Bosons with attraction between neighbours on the three-leg ladder at filling 1

Each site of the infinite three-leg ladder (A sites on the middle leg, B sites on the outer two) holds any number of bosons, n = b†b. An A site (1/3 of all) has 2 middle bonds and 2 rung bonds, and a B site has 2 outer bonds and 1 rung bond.
H = −Σ_middle K_ij − Σ_outer K_ij − 3 Σ_rung K_ij − (3/2) Σ_middle n_i n_j − (3/2) Σ_outer n_i n_j − (9/2) Σ_rung n_i n_j + Σ u_i, with K_ij = b_i†b_j + h.c. and u = 20n(n − 1).
Bound e, the lowest energy per site at mean density ⟨n⟩ = 1.

Bounds and percentage ranges are rounded outwards (lower ends down, upper ends up). Gaps and other percentages come from the printed numbers.

Anderson's bound writes H as a sum of overlapping cluster Hamiltonians h, each at least its lowest level. A chemical potential handles the density: replacing u by v = u − 15n shifts e by −15. Each h conserves N = Σ n, so small N can be diagonalized (levels at or near the minimum are rounded down, to certified floors). For the tail of large N, h is bounded by a sum of one-site floors, since ±K_ij ≤ n_i + n_j, and 2n_i n_j ≤ n_i² + n_j².
A middle bond has h = −K₁₂ − (3/2)n₁n₂ + (1/8)(v₁ + v₂). On |1, 1⟩, |2, 0⟩ (symmetrized) it is [−21/4, −2; −2, 5/4]. For N = 0…4 the lowest levels are 0, −2.875, −5.816, −5.8225, −5.023. For whole n the floor is 1.75n² − 5.375n ≥ 3n − 9.75 on each end, so h ≥ 3N − 19.5, which is at least −4.5 from N = 5 on.
An outer bond has h = −K₁₂ − (3/2)n₁n₂ + 0.2(v₁ + v₂). On |1, 1⟩, |2, 0⟩ (symmetrized) it is [−15/2, −2; −2, 2]. For N = 0…2 the lowest levels are 0, −4, −7.9039. For whole n the floor is 3.25n² − 8n ≥ 1.7n − 6.45 on each end, so h ≥ 1.7N − 12.9, which is at least −7.8 from N = 3 on.
A rung bond, from A to B, has h = −3K₁₂ − (9/2)n₁n₂ + (3/8)v₁ + 0.6v₂. On |0, 2⟩, |1, 1⟩, |2, 0⟩ it is [6, −3√2, 0; −3√2, −153/8, −3√2; 0, −3√2, 15/4]. For N = 0…3 the lowest levels are 0, −10.755, −20.5441, −18.598. For whole n the floor is 5.25n² − 16.125n ≥ 8n − 27.25 on A and 9.75n² − 24n ≥ 8n − 25 on B, so h ≥ 8N − 52.25, which is at least −20.25 from N = 4 on.
So e ≥ 15 + 1/3 × (−5.8225) + 2/3 × (−7.9039) + 2/3 × (−20.5441) ≥ −5.907.

For the star of bonds around an A site, let h be 0.84u − 8.58n at the centre, plus the mean of 0.05u − 0.04n − K − 1.5n n_centre over its 2 middle neighbours, plus the mean of 0.5u − 0.78n − 3.78K − 7.29n n_centre over its 2 rung neighbours. For N = 0…8 the lowest levels are 0, −9.424, −13.987, −17.844, −18.73, −19.5138, −19.48, −19.25, −18.332, and none is below −17.140 from there to N = 24. For whole n the floor is 12.405n² − 30.16n ≥ 1.8n − 19.555 on the centre, 0.125n² − 1.02n ≥ 1.8n − 15.895 on each of 2 tips and 3.1775n² − 7.28n ≥ 1.8n − 5.9025 on each of 2 tips, so h ≥ 1.8N − 63.15, which is at least −18.15 from N = 25 on.
For the star of bonds around a B site, let h be 0.69u − 8.9n at the centre, plus the mean of 0.06u + 1.47n − K − 1.5n n_centre over its 2 outer neighbours, plus 0.055u + 0.4n − 1.11K − 0.855n n_centre for its rung neighbour. For N = 0…6 the lowest levels are 0, −9.081, −9.759, −9.8856, −9.885, −8.961, −7.816, and none is below −6.308 from there to N = 10. For whole n the floor is 12.6225n² − 24.81n ≥ 1.5n − 13.6875 on the centre, 0.225n² − 0.365n ≥ 1.5n − 3.86 on each of 2 tips and 0.6725n² − 1.81n ≥ 1.5n − 3.93 on one tip, so h ≥ 1.5N − 25.3375, which is at least −8.8375 from N = 11 on.
The stars add up to H with u replaced by u − 7.82n, so e ≥ 7.82 + 1/3 × (−19.5138) + 2/3 × (−9.8856) ≥ −5.275.

Trial states bound e from above. The best Gutzwiller product of one-site states that was found has n = 1. On-site energy 0, neighbours' interaction −4.5 and hopping 0 give e ≤ −4.500. Products of clusters of 2 sites, holding 1/4 of the outer bonds and 1/2 of the rung bonds, give −4.783. A pair gas starts from n = 1 everywhere, with energy −4.5. Exciting a bond to (|2, 0⟩ + |0, 2⟩)/√2 costs Δ = 83/2, 83/2 and 89/2, with matrix element τ = 2, 2 and 6 on middle, outer and rung bonds. Let ψ be the square root of a distribution that excites disjoint bonds with weight y² each, y = 0.045, 0.046 and 0.13. As ψ ≥ 0 and no off-diagonal element of H is positive, other hops can be dropped, and a bond that is excited with probability w adds at most w(Δ − 2τ/y). The monomer–dimer recursion gives w ≥ 0.001884, 0.002035 and 0.01622. With 1/3, 2/3 and 2/3 bonds per site that adds at most −0.608, so e ≤ −5.108. Matrix-product states of bond dimension 2, 4, 8 and 12 give −4.848, −5.121, −5.153 and −5.155.

In the table, a cluster's bonds first have equal weights within a class, each with its share of its ends. Then each u, n, K_ij and n_i n_j gets its own weight. The chemical potential is optimized for every entry. Sectors up to the listed N (lower for a row's smaller clusters) are certified one by one, on symmetric states, which hold the lowest level by Perron–Frobenius. An asterisk means that the tail's floor is reached, so a higher N could do better. Gaps from the reweighted bounds to −5.155 are relative to T = 1.34, the size of the hopping energy in the matrix-product state.
clusters | sites | N ≤ | states in the largest sector | e ≥ (equal) | e ≥ (reweighted) | gap | seconds
bonds | 2, 2, 2 | 24 | 25 | −5.905 | −5.891 | 55% | 0.5
4-rings | 4 | 10 | 146 | −5.402 | −5.402 | 18% | 0.2
stars | 5, 4 | 26 | 7840 | −5.374 | −5.274* | 8.9% | 16
two 4-rings on one bond | 6, 6 | 23 | 49504 | −5.297 | −5.241* | 6.4% | 180
sections 2 sites long | 6 | 15 | 3936 | −5.264 | −5.264 | 8.1% | 0.9

For the two 4-rings on one bond, leaving the weights of n, of u or of the bonds unoptimized gives −5.255, −5.287 or −5.289. With all weights free, also making equivalent sites agree on every P(n) up to n = 4 gives −5.238. Thus −5.238 ≤ e ≤ −5.155, and the Gutzwiller bound is too high by 48% to 56% of T.

With the hopping scaled by s, using reweighted sections 2 sites long:
s | e ≥ | Gutzwiller e ≤ | its largest |⟨b⟩|
1/4 | −4.546 | −4.500 | 0
1/2 | −4.685 | −4.500 | 0
3/4 | −4.922 | −4.500 | 0
5/4 | −5.721 | −4.602 | 0.52
3/2 | −6.302 | −5.050 | 0.71
2 | −7.843 | −6.575 | 0.85
As e is concave in s, the true hopping energy at s = 1 is at least (−5.721 + 5.155)/0.25 = −2.264 and at most (−5.155 + 4.685)/0.5 = −0.94.